Ground state of a quantum tree with nine Dirichlet ends

The wires are CF, DE, FG, FH, IK, BO, EO, IO of length 1; AB, AC, AD, FI, HJ, JL, BO, CO, DO, EO, HO, JO of length 2. On each, the Hamiltonian is −d²/dx². At an end marked O, ψ = 0. At the vertices A to L, ψ is continuous and its outgoing slopes add up to zero. Bound the lowest level λ₁.

Bounds are rounded outwards (lower ones down, upper ones up), and the tabulated energies are rounded up. Gaps come from the printed bounds.

The total length is 32, and cutting FG, IK or JL would isolate a part from O, so rearrangement onto an interval with one free end gives λ₁ ≥ π²/4096 ≥ 0.00240.

The torsion function w solves −w″ = 1. Its vertex values, named after the vertices, obey Σ(own − neighbour's)/ℓ = Σℓ/2, summed over a vertex's wires, of lengths ℓ:

3A − B − C − D = 6
−A + 4B = 5
−A + 4C − 2F = 5
−A + 4D − 2E = 5
−2D + 5E = 4
−2C + 7F − 2G − 2H − I = 5
−2F + 2G = 1
−2F + 4H − J = 5
−F + 5I − 2K = 4
−H + 3J − L = 6
−2I + 2K = 1
−J + L = 2

So (A, B, C, D, E, F, G, H, I, J, K, L) = (3294, 1456, 3317, 2073, 1234, 3722, 3975, 3428, 2084, 3738, 2337, 4750)/506.

wire | ℓ | w, with x from the first end | maximum | ∫w | ∫w²
AB | 2 | 1647/253 − 413x/506 − x²/2 | 6.510 at A | 10.05 | 52.79
AC | 2 | 1647/253 + 45x/44 − x²/2 | 7.033 at x = 45/44 | 13.73 | 94.33
AD | 2 | 1647/253 − 19x/92 − x²/2 | 6.510 at A | 11.27 | 64.56
CF | 1 | 3317/506 + 329x/253 − x²/2 | 7.356 at F | 7.04 | 49.60
DE | 1 | 2073/506 − 293x/253 − x²/2 | 4.097 at D | 3.35 | 11.46
FG | 1 | 1861/253 + x − x²/2 | 7.856 at G | 7.69 | 59.14
FH | 1 | 1861/253 − 41x/506 − x²/2 | 7.356 at F | 7.15 | 51.13
FI | 2 | 1861/253 − 313x/506 − x²/2 | 7.356 at F | 12.14 | 75.49
HJ | 2 | 1714/253 + 661x/506 − x²/2 | 7.628 at x = 661/506 | 14.83 | 110.05
IK | 1 | 1042/253 + x − x²/2 | 4.619 at K | 4.45 | 19.84
JL | 2 | 1869/253 + 2x − x²/2 | 9.387 at L | 17.44 | 152.81
BO | 1 | 728/253 − 1203x/506 − x²/2 | 2.877 at B | 1.52 | 3.01
BO | 2 | 728/253 − 111x/253 − x²/2 | 2.877 at B | 3.54 | 7.70
CO | 2 | 3317/506 − 2305x/1012 − x²/2 | 6.555 at C | 7.22 | 33.29
DO | 2 | 2073/506 − 1061x/1012 − x²/2 | 4.097 at D | 4.76 | 14.19
EO | 1 | 617/253 − 981x/506 − x²/2 | 2.439 at E | 1.30 | 2.19
EO | 2 | 617/253 − 111x/506 − x²/2 | 2.439 at E | 3.11 | 5.86
HO | 2 | 1714/253 − 604x/253 − x²/2 | 6.775 at H | 7.44 | 35.38
IO | 1 | 1042/253 − 1831x/506 − x²/2 | 4.119 at I | 2.14 | 6.01
JO | 2 | 1869/253 − 1363x/506 − x²/2 | 7.387 at J | 8.05 | 41.57

For a positive function, the least value of −w″/w is a lower bound (Barta), so λ₁ ≥ 1/max w ≥ 0.1065. As a trial state, w gives λ₁ ≤ ∫w/∫w² ≈ 148.2/890.4, at most 0.1665.

Grounding one more vertex (ψ = 0 there) gives a lowest level of at most λ₂. The new torsion function peaks at 9.019 for A, 9.318 for B, 308/37 for C, 9.291 for D, 9.355 for E, 51/7 for F, 8.369 for G, 6 for H, 215/24 for I, 6.487 for J, 9.180 for K and 7.162 for L. With H grounded it has A = 2103/373, B = 992/373, C = 3305/746, D = 2853/746, E = 869/373, F = 1321/373, G = 3015/746, I = 1062/373, J = 4, K = 2497/746, L = 6 and peaks at L, so Barta gives λ₂ ≥ 0.166.

With more digits, the energy of w is 148.25/890.40 ≈ 0.1665, and its variance is 32/890.40 − 0.1665² ≈ 0.00822. Temple's inequality needs λ₂ above that energy, so 0.166 is of no use with w. Each further step solves −v″ = w and replaces w by v. The table gives its energy and variance, and Temple's bound both with λ₂ ≥ 0.166 and with λ₂ ≥ 0.24, which an exact count of levels proves.

step | upper | variance | lower, with 0.166 | with 0.24 | smaller gap/upper | time so far
1 | 0.1665 | 0.00822 | no bound | 0.0546 | 67% | <1 ms
2 | 0.1563 | 0.000443 | 0.1106 | 0.1510 | 3.4% | 3 ms
3 | 0.15383 | 0.0001438 | 0.1420 | 0.1521 | 1.1% | 5 ms
4 | 0.152868 | 5.65×10⁻⁵ | 0.14856 | 0.15221 | 0.43% | 8 ms

With the bound on λ₂ at 1.57 times the last energy, this converges slowly. On a wire of length ℓ, a solution of energy k² is fixed by its end values, which allows an exact count. The number of levels below k² is Σ⌊kℓ/π⌋ plus the number of negative Gaussian pivots of the vertex matrix with diagonal Σ cot kℓ and off-diagonals −1/sin kℓ.

Here every kℓ is below π, so only the pivots count.

k | pivots, A to L | count
0.3901 | 3.03, 3.79, 3.67, 3.50, 3.90, 6.29, 1.33, 2.44, 4.81, 2.12, 0.937, 0.00060 | 0
0.3902 | 3.03, 3.78, 3.67, 3.50, 3.90, 6.28, 1.33, 2.44, 4.80, 2.12, 0.936, −0.00033 | 1

The count alone gives 0.152178 ≤ λ₁ ≤ 0.152257. The iteration's best lower bound is sharper, so in all 0.15221 ≤ λ₁ ≤ 0.152257.